Ground-state bootstrap of a double well coupled to two harmonic modes

On the whole of ℝ³, with ħ = 1, H = ½(p_x² + p_y² + p_z²) + V and
  V = (x² − 2)² + (y − x/2)² + z² + 2x²z².
Bound the ground energy E₀ on both sides.

Bounds, including derived ones, are rounded outwards (lower ones down, upper ones up). Widths and growth factors come from the printed numbers, and keep two significant digits.

Expanded, V = x⁴ + 2x²z² − 3.75x² − xy + y² + z² + 4. The ground state is invariant under z → −z and (x, y) → (−x, −y). The partial derivatives of V are
  V_x = 4x³ + 4xz² − 7.5x − y
  V_y = −x + 2y
  V_z = 4x²z + 2z
Stationarity, ⟨[H, O]⟩ = 0, gives
  O = xp_x: ⟨p_x²⟩ = 4⟨x⁴⟩ + 4⟨x²z²⟩ − 7.5⟨x²⟩ − ⟨xy⟩
  O = yp_y: ⟨p_y²⟩ = −⟨xy⟩ + 2⟨y²⟩
  O = zp_z: ⟨p_z²⟩ = 4⟨x²z²⟩ + 2⟨z²⟩
  O = xp_y − yp_x: −4⟨x³y⟩ − 4⟨xyz²⟩ − ⟨x²⟩ + 9.5⟨xy⟩ + ⟨y²⟩ = 0
So E₀ = ⟨ε⟩, with ε = 3x⁴ + 6x²z² − 7.5x² − 2xy + 2y² + 2z² + 4.

Every state has ⟨O†O⟩ ≥ 0, and the ground state also has ⟨O†[H, O]⟩ ≥ 0, as O cannot lower its energy. For O = ∂_x + W, with a polynomial W, these are ⟨P⟩ ≥ 0 and ⟨N⟩ ≥ 0, where
  P = xV_x + W² − W_x, N = ½V_xx − 2WV_x + 0.5|∇W|², and likewise in the other variables.

From below:
  O = ∂_x + 0.5x − 0.5y: P₁ = 4x⁴ + 4x²z² − 7.25x² − 1.5xy + 0.25y² − 0.5
  O = ∂_y − 0.5x + 1.3y: P₂ = 0.25x² − 2.3xy + 3.69y² − 1.3
  O = ∂_z + 1.4z: P₃ = 4x²z² + 3.96z² − 1.4
  ε − 0.5P₁ − 0.5P₂ − 0.5P₃ = x⁴ + 2x²z² − 4x² − 0.1xy + 0.03y² + 0.02z² + 5.6
This equals 1.3 + 0.02z² + 2x²z² + Σ vᵀGv, where the positive pivots of G's Gaussian elimination show that it is a sum of squares:
  v = (x², 1), G = [1, −2.045; −2.045, 4.3], pivots ≈ 1.0, 0.12
  v = (y, x), G = [0.03, −0.05; −0.05, 0.09], pivots ≈ 0.030, 0.0067
Hence E₀ ≥ 1.3.

From above:
  O = ∂_x + 2.51x − 0.495y − 0.842x³ + 2.41xz²: P₄ = 0.708964x⁶ − 4.05844x⁴z² + 5.8081x²z⁴ − 0.22684x⁴ + 0.83358x³y + 16.0982x²z² − 2.3859xyz² + 1.3261x² − 3.4849xy + 0.245025y² − 2.41z² − 2.51
  O = ∂_x + 1.52x − 0.136y + 0.039x³ + 0.169xz²: N₅ = −0.312x⁶ − 1.664x⁴z² − 1.352x²z⁴ − 11.5681555x⁴ + 1.166x³y − 9.548105x²z² + 1.426xyz² + 0.0142805z⁴ + 28.97784x² + xy − 0.272y² + 2.25688z² − 2.585552
  O = ∂_y − 0.502x + 1.38y − 0.075x³ + 0.406xz²: P₆ = 0.005625x⁶ − 0.0609x⁴z² + 0.164836x²z⁴ + 0.0753x⁴ − 0.207x³y − 0.407624x²z² + 1.12056xyz² + 0.252004x² − 2.38552xy + 3.9044y² − 1.38
  O = ∂_y − 0.104x + 1.41y − 0.004x³ − 0.056xz²: N₇ = −0.007928x⁴ + 0.016x³y − 0.105056x²z² + 0.224xyz² + 0.001568z⁴ − 0.206752x² + 3.236xy − 5.64y² + 0.005824z² + 1.999458
  O = ∂_z + 0.905z + 1.8x²z: P₈ = 3.24x⁴z² + 7.258x²z² − 1.8x² + 2.819025z² − 0.905
  O = ∂_z + 2.2z + 0.006x²z + 0.005z³: N₉ = −0.048x⁴z² − 0.04x²z⁴ + 0.000018x⁴ − 17.623838x²z² − 0.0198875z⁴ + 2.0132x² − 8.767z² + 3.42
  −ε − 0.005P₄ − 0.24N₅ − 0.012P₆ − 0.41N₇ − 0.098P₈ − 0.32N₉ = 0.07126768x⁶ + 0.118223x⁴z² + 0.306261468x²z⁴ − 0.22016736x⁴ − 0.2880839x³y + 1.187362808x²z² − 0.43559722xyz² + 0.0022938z⁴ + 0.152608172x² + 0.47929074xy + 0.329602075y² − 0.00281349z² − 5.1758453
This equals −5.24 + 1.39x²z² + Σ vᵀGv:
  v = (z², x², 1), G = [0.0022938, 0.000681404, −0.001406745; 0.000681404, 0.01583264, −0.022195914; −0.001406745, −0.022195914, 0.0641547], pivots ≈ 0.0023, 0.016, 0.033
  v = (xz², x³, y, x), G = [0.306261468, 0.0591115, −0.21779861, −0.102; 0.0591115, 0.07126768, −0.14404195, −0.118; −0.21779861, −0.14404195, 0.329602075, 0.23964537; −0.102, −0.118, 0.23964537, 0.197], pivots ≈ 0.31, 0.060, 8.9×10⁻⁴, 0.0014
Hence E₀ ≤ 5.24.

Give weight 1 to x and z and weight 2 to y and each momentum. Both conditions, for all O up to a total weight, and stationarity, for products of two such O, form a semidefinite program in the moments. Its least and greatest ⟨H⟩ bound E₀, and its duals are checked exactly. The width between the bounds is relative to the zero-point energy, E₀ − min V ≈ 3.94.

constraints | free moments | lower | upper | width | seconds
⟨V⟩ with position moments only | 7 | 0 | none | — | 0.04
weight 2, without ⟨O†[H, O]⟩ ≥ 0 | 7 | 1.54 | none | — | 0.05
weight 2 (10 operators) | 7 | 1.54 | 5.06 | 0.89 | 0.09
weight 3 (22 operators) | 21 | 3.73 | 4.75 | 0.26 | 0.1
weight 4 (49 operators) | 39 | 3.9381 | 4.018 | 0.020 | 0.4
weight 5 (91 operators) | 84 | 3.94257 | 3.965 | 0.0057 | 3
weight 6 (168 operators) | 134 | 3.94276028 | 3.9427629 | 6.6×10⁻⁷ | 34
weight 7 (280 operators) | 243 | 3.94276059 | 3.94276062 | 7.6×10⁻⁹ | 390

Trial states give E₀ ≤ 4.05 (Hartree product) and E₀ ≤ 3.942795 (24 oscillator states a variable). The bootstrap's upper bound passes the first at weight 4.

With constraints left out at weight 5, each bound's distance from the opposite end of the best interval, [3.94276059, 3.94276062], grows by the factor in brackets:

restriction | lower | upper
no O above weight 2 mixes variables | 3.858 (×440) | 4.17 (×10)
no O above weight 2 mixes three variables | 3.94254 (×1.2) | 3.971 (×1.3)
⟨O†O⟩ only without momenta | 3.94181 (×5.0) | 3.997 (×2.4)
⟨O†O⟩ only to weight 4 | 3.94227 (×2.6) | 3.990 (×2.1)
no O of weight 5 acts on y | 3.9416 (×6.1) | 3.991 (×2.2)

The same constraints bound other means. The further columns are uncertified.

mean of | certified at weight 5 | a loose optimum at weight 2, without ⟨O†[H, O]⟩ ≥ 0 | Hartree product state
x² | [1.399, 1.434] | 2.01 | 1.50
y² | [0.644, 0.663] | 0.76 | 0.68
z² | [0.1904, 0.1927] | 0.35 | 0.18
xy | [0.611, 0.640] | 0.87 | 0.65
y²z² | [0.1194, 0.1218] | not fixed | 0.12
x²z² | [0.2386, 0.2432] | 0 within 10⁻⁴ | 0.26
x⁴ | [2.853, 2.945] | 4.05 | 3.09
p_x² | [1.25, 1.36] | 0.24 | 1.54

The covariance of x and y is in [0.611, 0.640], so they are correlated. O = x + 0.24y − 0.13x³ − 0.02xz² has zero mean, ⟨O[H, O]⟩ ≤ 0.1981 and ⟨O²⟩ ≥ 1.0281, so E₁ − E₀ ≤ 0.193 (diagonalization gives 0.131). The harmonic approximation min V + ½Σω, with min V ≈ 0 and ω ≈ 1.39, 3.16, 4.07, gives 4.31, which is provably too high.